The mixture A₄B₂ in a three-dimensional trap, with Gaussian forces

Four bosons A of mass 1 and two bosons B of mass 1 move in ℝ³, each with p²/2m + ½mx² (ħ = ω = 1). A pair at distance r has V = exp(−r²) for AA, V = 4 exp(−r²) for AB and V = exp(−r²) for BB. E is the ground-state energy.

Bounds, including those on the pairs' levels, are rounded outwards (lower ones down, upper ones up). The gap and its percentage come from the printed numbers.

The total mass is 4 + 2 = 6. Post's identity makes H − 3/2 a sum of pair terms ½wp² + ½kr² + V, with k = mm′/6 and w = (m + m′)²/(6mm′). Bazley's projection certifies their levels.
pair | number | k | w | √(wk) | first order | level ≥
AA | 6 | 1/6 | 2/3 | 0.3333 | 0.5000 + 0.1925 | 0.6475
AB | 8 | 1/6 | 2/3 | 0.3333 | 0.5000 + 0.7698 | 0.8320
BB | 1 | 1/6 | 2/3 | 0.3333 | 0.5000 + 0.1925 | 0.6475
So E ≥ 1.5 + 6 × 0.6475 + 8 × 0.8320 + 0.6475 = 12.6885.

The internal kinetic energy of A₄ and B₂ can be reshared, since any normalized mix of pᵢ − P/N, pⱼ − P′/N′ and two species' relative momentum is conjugate to r, with P and P′ their total momenta. A share s from N bosons of total mass M gives like pairs w = 4s/M, and n unlike pairs √w = Σ√(s(N − 1)²/Mn) + √((M + M′)²/6MM′n). A gives 0.66 (was 2/3) to AA and 0.34 (was 1/3) to AB; B gives 0.68 (was 2/3) to AB and 0.32 (was 1/3) to BB (0.28 s to optimize).
pair | w, rounded down | √(wk) | first order | level ≥
AA | 0.66 × 1 ≥ 0.66000 | 0.33166 | 0.4975 + 0.1934 | 0.6455
AB | [√(0.34 × 9/32) + √(0.68 × 1/16) + √(3/32)]² ≥ 0.67498 | 0.3354 | 0.5031 + 0.7650 | 0.8345
BB | 0.32 × 2 ≥ 0.64000 | 0.3266 | 0.4899 + 0.1964 | 0.6395
Now E ≥ 1.5 + 6 × 0.6455 + 8 × 0.8345 + 0.6395 = 12.6885.

From above take exp(−½Σar²), with a = 0.14 for AA, 0.062 for AB and 0.16 for BB. A pair has ⟨r²⟩ = (3/2)R and ⟨exp(−r²)⟩ = (1 + R)^(−3/2), where R is its resistance in a network of conductances a. Modes within A have stiffness 4 × 0.14 + 2 × 0.062 = 0.684 and within B have stiffness 4 × 0.062 + 2 × 0.16 = 0.568. Energies are rounded up.
pair | R | (3/4)a(1/m + 1/m′) | (3/4)kR | ⟨V⟩ | all such pairs
AA | 2/0.684 ≈ 2.924 | 0.2100 | 0.3655 | 0.1287 | 4.2252
AB | (3/4)/0.684 + (1/2)/0.568 + 1/0.4960 ≈ 3.993 | 0.0930 | 0.4992 | 0.3586 | 7.6064
BB | 2/0.568 ≈ 3.521 | 0.2400 | 0.4402 | 0.1041 | 0.7843
With the centre of mass, E ≤ 14.1159.

So 12.6885 ≤ E ≤ 14.1159. The gap 1.4274 is 38% of the trial state's Σ|⟨V⟩| = 3.75, and resharing gained nothing. Gaussians of the unrounded widths overshoot the reshared levels by totals of 0.1079 for AA, 1.2007 for AB and 0.0411 for BB, leaving 0.0777 for the trial state's extra kinetic energy and rounding.

Changing only AB gives:
V for AB | A's share to AB | Post | reshared | upper
−4 exp(−r²) | 0.931 | −3.137 | −0.069 | 1.257
2 exp(−r²) | 0.32 | 11.909 | 11.910 | 12.476
8 exp(−r²) | 0.39 | 13.452 | 13.458 | 16.488